Three protons and five neutrons in the 0g9/2 shell with an attraction in J = 2 pairs alone: bounds on the lowest I = 17, T = 1 level

Three protons and five neutrons occupy one j = 9/2 orbit, a finite basis of 20 states. In MeV,
H = −n₂,
where n_J counts the pairs of angular momentum J = 0, …, 9 (isospin 1 for even J, 0 for odd). The lowest level thus has as many J = 2 pairs as its quantum numbers permit. Bound E, the lowest of the 18 levels with total spin I = 17 and isospin T = 1.

After allowing for any numerical error, bounds are rounded outwards (lower ones down, upper ones up), and the certificate's collected terms down. Gaps and percentages come from the printed numbers.

⟨H⟩ depends only on the mean n_J ≥ 0, so minimizing it under any conditions that every state obeys bounds E from below. There are 8·7/2 = 28 pairs, so E ≥ 28·(−1) = −28. Written as a sum over pairs, T² fixes Y = n₀ + n₂ + n₄ + n₆ + n₈ at T(T + 1)/2 + 3·8·6/8 = 19. Likewise I² fixes X = 2 n₁ + 6 n₂ + 12 n₃ + 20 n₄ + 30 n₅ + 42 n₆ + 56 n₇ + 72 n₈ + 90 n₉ at I(I + 1) + 8·6·j(j + 1) = 306 + 1188 = 1494. These sum rules give −10.37, at n₂ = 114/11, n₈ = 95/11 and n₉ = 9.

The square of the rank-k multipole operator (k = 2, …, 9) can't be negative. Recoupled into pairs, it is G_k = 8 + 2 Σ R_k(J) n_J ≥ 0, with R_k(J) = −10(−1)^J{9/2 9/2 J; 9/2 9/2 k} (a 6j symbol). The isovector one (k ≥ 1) is G′_k = 24 + 2 (Σ_(J even) − 3 Σ_(J odd)) R_k(J) n_J ≥ 0. The SO(5) quasi-spin Casimir gives n₀ = [(8 − v)(18 − v)/4 + t(t + 1) − 2]/10 at seniority v and reduced isospin t. State counting allows (v, t) = (6, 2), (6, 1), (6, 0) and (8, 1), with n₀ = 1, 3/5, 2/5 and 0, so n₀ ≤ 1.

Of these 18 inequalities the minimum violates five. Each step imposes the violated one that raises the bound most. Only the closest runners-up are named, and bounds come from the unrounded minima.
1. G′₁ = 24 − (198 n₀ − 570 n₁ + 174 n₂ − 450 n₃ + 118 n₄ − 234 n₅ + 30 n₆ + 78 n₇ − 90 n₈ + 486 n₉)/99 is −30.5 there. Imposing G′₁ ≥ 0 gives E ≥ −7.50, at n₁ = 189/88, n₂ = 15/2, n₈ = 23/2 and n₉ = 603/88. In its place, G₉ (which was −3.3) would give −8.94, G′₃ (which was −7.5) would give −9.15 and G₆ (which was −3.4) would give −9.16.
2. G₃ = 8 − (6006 n₀ + 4550 n₁ + 2093 n₂ − 555 n₃ − 2429 n₄ − 2709 n₅ − 1120 n₆ + 1568 n₇ + 2940 n₈ − 1764 n₉)/3003 is −7.72 there. Imposing G₃ ≥ 0 gives E ≥ −6.68, at n₂ ≈ 6.68, n₅ = 63/20, n₆ ≈ 1.80, n₈ ≈ 10.52 and n₉ = 117/20. In its place, G₆ (which was −0.49) would give no gain and G′₂ (which was −4.2) would give no gain.
3. G′₃ = 24 − (6006 n₀ − 13650 n₁ + 2093 n₂ + 1665 n₃ − 2429 n₄ + 8127 n₅ − 1120 n₆ − 4704 n₇ + 2940 n₈ + 5292 n₉)/3003 is −9.1 there. Imposing G′₃ ≥ 0 gives E ≥ −5.84, at n₁ ≈ 0.189, n₂ ≈ 5.83, n₃ ≈ 2.21, n₆ ≈ 3.67, n₈ ≈ 9.50 and n₉ ≈ 6.60. In its place, G₆ (which was −0.96) would give −6.58.
4. G₆ = 8 + (858 n₀ + 130 n₁ − 416 n₂ − 160 n₃ + 328 n₄ + 104 n₅ − 365 n₆ + 247 n₇ − 75 n₈ + 9 n₉)/429 is −3.07 there. Imposing G₆ ≥ 0 gives E ≥ −5.76, at n₂ ≈ 5.75, n₄ ≈ 0.402, n₅ ≈ 2.15, n₆ = 104/33, n₇ ≈ 1.77, n₈ ≈ 9.70 and n₉ ≈ 5.08. In its place, G′₂ (which was −2.6) would give no gain.
Now all 18 hold. For a certificate, subtract the conditions with rounded multipliers, collect terms, and give all 28 pairs the lowest coefficient:
H ≥ H − 0.09294 G′₁ − 0.3075 G₃ − 0.09086 G′₃ − 0.1048 G₆ − 0.1034 (Y − 19) − 0.01184 (X − 1494)
≥ 11.9439 + 0.6696 n₀ − 0.5377 n₁ − 0.6319 n₂ − 0.5320 n₃ − 0.6318 n₄ − 0.6318 n₅ − 0.6320 n₆ − 0.6320 n₇ − 0.6321 n₈ − 0.6321 n₉
≥ 11.9439 − 28·0.6321 ≥ −5.76.
Leaving out one group at a time, the linear program falls to −7.78 without the G′_k, to −7.50 without the odd-rank G_k and to −5.84 without the even-rank G_k, and can spare seniority.

Trial states in this sector bound E from above. One of greatest G₂, with n_J ≈ 0.46, 0.47, 2.21, 0.79, 2.99, 0.96, 4.27, 1.80, 9.08, 4.98, gives E ≤ −2.20. The best I = 17, T = 1 vector in 55 determinants (10 ms), with n_J ≈ 0.03, 0.35, 2.61, 0.55, 2.42, 1.59, 4.39, 2.44, 9.55, 4.07, gives E ≤ −2.60. The best vector's excess of 3.16 MeV over −5.76 comes from the certificate's terms (multiplier times value in the unrounded state), led by 0.09294·10.2 for G′₁ (30%), 0.09086·10.0 for G′₃ (29%), 0.3075·2.48 for G₃ (24%) and 0.1048·3.75 for G₆ (12%).

For O of the form a†a†a† (T1) or a†a†a (T2), the three-body terms of O†O + OO† ≥ 0 cancel, which leaves 49 matrix conditions on the n_J, of size ≤ 10. Step 4 violates 17, above all T2 at rank 3/2 and isospin 1/2. That one implies 38 n₀ + 25 n₁ − 39 n₂ + 19 n₃ + 90 n₄ + 24 n₅ − 7 n₆ + 41 n₇ − 24 n₈ + 12 n₉ ≥ 0, where step 4 has −258, and this cut alone gives −4.92. With all 49, a minimum (uncertified) has n_J ≈ 0.00, 0.36, 3.71, 0.57, 2.40, 1.02, 3.60, 2.02, 9.29, 5.03.
conditions | E ≥ | gap | time
sum rules | −10.37 | 777% | <1 ms
linear program | −5.76 | 316% | 3 ms
+ T1 | −5.22 | 262% | 20 ms
+ T2 | −3.72 | 112% | 80 ms
Gaps to the upper bound are shares of the 1 MeV spread of the pair energies. So −3.72 ≤ E ≤ −2.60 MeV, with the lower bound from the T2 row, whose own certificate isn't printed.

Nearby spins have these numbers of levels, two lower bounds and upper bound.
I | levels | linear program | + T1, T2 | E ≤
13 | 55 | −7.22 | −5.12 | −3.80
14 | 41 | −6.89 | −4.80 | −3.55
15 | 34 | −6.54 | −4.47 | −3.45
16 | 23 | −6.16 | −4.10 | −2.94
17 | 18 | −5.76 | −3.72 | −2.60
18 | 11 | −5.33 | −3.31 | −2.30
19 | 8 | −4.88 | −2.87 | −2.26
20 | 4 | −4.41 | −2.41 | −1.00
A further trial vector, of unrestricted spin, puts the lowest T = 1 level at or below −5.63. Run on all 24 possible spins, listed or not, the linear program leaves I ≤ 17 for it, the least bound among the rest being −5.33 at I = 18. Adding T1 and T2 leaves I ≤ 11, the least bound among the rest being −5.40 at I = 12.